Is there a bond in the 6hπ state of OHe⁹⁺?

An electron in ℝ³ has H = −½Δ − 8/r_A − 2/r_B in atomic units, with A and B fixed R apart. In ξ = (r_A+r_B)/R and η = (r_B−r_A)/R, the level that becomes 6h in the united atom, 6hπ, has axial angular momentum m = 1, no node in ξ and 4 nodes in η. With its energy E(R), does W = E + 16/R have a well, or dip under its limit at infinite R?

Bounds are rounded outwards (lower ones down, upper ones up), with distances after "good to" rounded up. The percentage and the limit on t come from the printed numbers, and are rounded down.

2pπ, 3dπ, 4fπ, 5gπ and 6hπ never cross, so at large R they end at −8 (n = 2 on A), −32/9 (n = 3 on A), −2 (n = 4 on A), −32/25 (n = 5 on A) and −8/9 (n = 6 on A), 6hπ with parabolic numbers n₁ = 0, n₂ = 4. There W ≈ −8/9 + 14/R − 9/R² − 549/(16R³) (uncertified), which repels at long range through the charges 2 and 7 of the fragments.

With E = −2p²/R², 2r_Ar_B(H−E) is the sum of X = −∂(ξ²−1)∂ + 1/(ξ²−1) + p²(ξ²−1) − 10Rξ on ξ > 1 and Y = −∂(1−η²)∂ + 1/(1−η²) + p²(1−η²) − 6Rη on |η| < 1. X's lowest eigenvalue α and Y's fifth β grow with p and cancel at the level, so 6hπ lies above a trial energy exactly when α + β > 0 there. On Laguerre and Legendre series, X and Y are diagonal plus a sum of squares. Dropping the squares beyond a cut gives exact floors under α and β, and zeroing the coefficients beyond it gives ceilings. At R = 15, cuts at N Laguerre and L Legendre terms give:
N | L | W ≥ | W ≤ | above −8/9?
2 | 8 | −3.318 | 0.042 | undecided
2 | 10 | −1.316 | 0.032 | undecided
2 | 12 | −0.492 | 0.030 | yes
2 | 14 | −0.084 | 0.005 | yes
2 | 16 | −0.030 | −0.009 | yes
3 | 18 | −0.012 | −0.011 | yes

By the virial theorem the product RE falls as R grows, with slope −⟨−½Δ⟩. So a floor under E at R keeps W ≥ −8/9 inwards as far as (RE + 16)/(−8/9). From R = 60:
E(60) ≥ −0.925, so RW ≥ 60×(−0.925) + 16 = −39.5, good to 45.
E(45) ≥ −0.939, so RW ≥ 45×(−0.939) + 16 = −26.255, good to 30.
E(30) ≥ −0.968, so RW ≥ 30×(−0.968) + 16 = −13.04, good to 15.
E(15) ≥ −1.08, so RW ≥ 15×(−1.08) + 16 = −0.2, good to 1.
E(1) ≥ −1.4, so RW ≥ 1×(−1.4) + 16 = 14.6, which isn't negative.
These 5 steps (50 ms) prove W ≥ −8/9 for all R ≤ 60. They exclude neither a well above −8/9 nor one beyond 60. The 14/R alone would allow steps of 14/(8/9) ≈ 15.8; the first is 15, and the shortest but the last 14.

At R = 15, E ≤ −1.0777 lies at least 0.188 under −8/9, which is at least 17.6% of the repulsion 16/15. Multiplying both charges by t and dividing R by t multiplies E by t² and the repulsion by t³, so 6hπ would dip under its limit for t < 0.176.